The 4fδ level of PN²¹⁺ at R = 0.8 bohr

An electron in ℝ³ has H = −½Δ − 15/r_A − 7/r_B in atomic units, with A and B fixed 0.8 apart. In ξ = (r_A+r_B)/0.8 and η = (r_B−r_A)/0.8, 4fδ has axial angular momentum m = 2, no node in ξ and one node in η. We enclose the 4fδ eigenvalue E.

Bounds are rounded outwards (lower ones down, upper ones up). Gaps and percentages come from the printed numbers, unless stated otherwise.

At R = 0 the level is the 4f state of charge 22, at −121/8. 3dδ and 4fδ never cross, so at large R they end at −25/2 (n = 3 on A) and −225/32 (n = 4 on A), 4fδ with parabolic numbers n₁ = 0, n₂ = 1.

With E = −(25/8)p², 2r_Ar_B(H−E) splits into
X = −∂(ξ²−1)∂ + 4/(ξ²−1) + p²(ξ²−1) − 17.6ξ on ξ > 1 and Y = −∂(1−η²)∂ + 4/(1−η²) + p²(1−η²) − 6.4η on |η| < 1.
Let α be X's lowest eigenvalue, and β Y's second. Both grow with p, and they cancel at the p of 4fδ. So any p and λ with α ≥ λ ≥ −β prove E ≥ −(25/8)p², and the reverse inequalities prove the reverse.

For a lower bound take p = 2.16 and λ = −15.1, and put ν = 17.6/2p = 110/27 and x = 4.32(ξ−1). Expand in Laguerre functions, f = x e^(−x/2) Σ cₖLₖ⁽²⁾(x), whose squared norms go as the binomials C(k+2,2). X is the diagonal 8.64(k+3/2) − ν(ν−1) − 17.6, plus D†D with D = x d/dx + x/2 − 83/27, minus 8.64/(x+8.64). D†D is a sum of squares that link neighbouring k. The last term is −1 plus more squares, since f²x/(x+8.64) is the minimum of (f−d)² + xd²/8.64 over a second series d with coefficients dₖ. Dropping the squares that reach k ≥ 2 can only lower X + 15.1. It leaves a diagonal tail ≥ 14.2 and this form, exact in the proof and rounded here:
−3.064c₀² + 16.73c₁² + (2.074c₀ + 3c₁)² + (c₀ − d₀)² + 3(c₁ − d₁)² + 0.3472(d₀ − d₁)².
Gaussian elimination, here and below on the exact form, gives the pivots 1.35 (d₀), 1.50 (c₀), 3.21 (d₁), 1.68 (c₁). Each negative one counts an eigenvalue under λ, and with no negative pivot, α ≥ −15.1.

On series Σ (2l+1)uₗPₗ⁽²⁾(η) of associated Legendre functions, Y − 15.1 has the form Σ C(l+2,4)[(2l+1)(l²+l−21.5)uₗ² + 6.4(l+3)(uₗ−uₗ₊₁)² + 4.6656(l+3)(l+4)(uₗ−uₗ₊₂)²/(2l+3)]. Dropping the squares that reach l ≥ 7 leaves a tail ≥ 34.5 and this symmetric 5×5 band matrix:
l | diagonal | to l+1 | to l+2 | pivot
2 | −25.50 | −32 | −20.00 | −25.5
3 | 0.364 | −192 | −108.9 | 40.5
4 | 1038 | −672 | −356.3 | 366
5 | 5845 | −1792 | – | 2120
6 | 20803 | – | – | 16535
With one negative pivot, β ≥ 15.1 and E ≥ −(25/8)(2.16)² ≥ −14.58.

For an upper bound keep every square, but set the coefficients with k ≥ 2 or l ≥ 7 to zero, which can only raise α and β. At p = 2.13, λ = −15.2 and ν = 880/213, X + 15.2 gives
−3.557c₀² + 14.89c₁² + (2.131c₀ + 3c₁)² + 3(1.131c₁)² + (c₀ − d₀)² + 3(c₁ − d₁)² + 0.3521(d₀ − d₁)² + 1.408d₁²,
which is about −0.50 at (d₀, c₀, d₁, c₁) = (3, 4, 0, −1), so α < −15.2. Y − 15.2 gives Σ C(l+2,4)[(2l+1)(l²+l−21.6)uₗ² + 6.4(l+3)(uₗ−uₗ₊₁)² + 4.5369(l+3)(l+4)(uₗ−uₗ₊₂)²/(2l+3)]:
l | diagonal | to l+1 | to l+2 | pivot
2 | −26.56 | −32 | −19.44 | −26.6
3 | −6.139 | −192 | −105.9 | 32.4
4 | 1014 | −672 | −346.5 | 152
5 | 6683 | −1792 | – | −3515
6 | 26640 | – | – | 31828
With 2 negative pivots, β < 15.2 and E < −14.17.

Keeping N Laguerre and L Legendre terms, and tuning p, gives these bounds on E. The spreads are the distances between the two bounds on α, and on β, at the true p.
N | L | α spread | β spread | lower | upper | gap/(−E) | time
0 | 0 | – | – | −29.4 | none | – | 8 ms
2 | 3 | 0.2 | 3 | −16.6 | −14.1 | 17% | 8 ms
2 | 5 | 0.2 | 0.03 | −14.46 | −14.30 | 1.1% | 8 ms
3 | 7 | 3×10⁻⁵ | 4×10⁻⁵ | −14.343540 | −14.343490 | 0.00035% | 8 ms
4 | 9 | 2×10⁻⁷ | 1×10⁻⁸ | −14.34349909 | −14.34349889 | 1.4×10⁻⁶% | 9 ms
The first row, with no squares, solves 6p + 8.8/p − 77.44/p² = 13. With long cuts but one whole group of squares omitted, the bound is −20.5 without 6.4(1−η) (43% too low), −17.7 without p²(1−η²) (23% too low), −16.4 without D†D (14% too low) and −14.59 without the differences of the dₖ (1.7% too low).

Uncertified, the eigenfunctions of X and Y for 4fδ have ⟨ξ⟩ = 2.051, ⟨ξ²⟩ = 4.514, ⟨η⟩ = −0.018 and ⟨η²⟩ = 0.298. So ⟨1/r_A⟩ = (5/2)(2.051 − 0.018)/(4.514 − 0.298) = 1.21, ⟨1/r_B⟩ = (5/2)(2.051 + 0.018)/(4.514 − 0.298) = 1.23. Their unrounded values give ⟨−½Δ⟩ = 12.3 and, by the virial theorem, dE/dR = 2.5.

Stretching PN²¹⁺ in 4fδ, cuts that reach a gap of 0.01% before rounding give:
R | p | N | L | E
0.4 | 1.1 | 3 | 5 | [−15.032, −15.031]
0.8 | 2.1 | 3 | 6 | [−14.345, −14.343]
1.2 | 3.1 | 3 | 7 | [−13.186, −13.184]
2 | 4.7 | 3 | 9 | [−11.044, −11.042]
3 | 6.6 | 3 | 11 | [−9.6130, −9.6124]
6 | 12 | 3 | 16 | [−8.2661, −8.2658]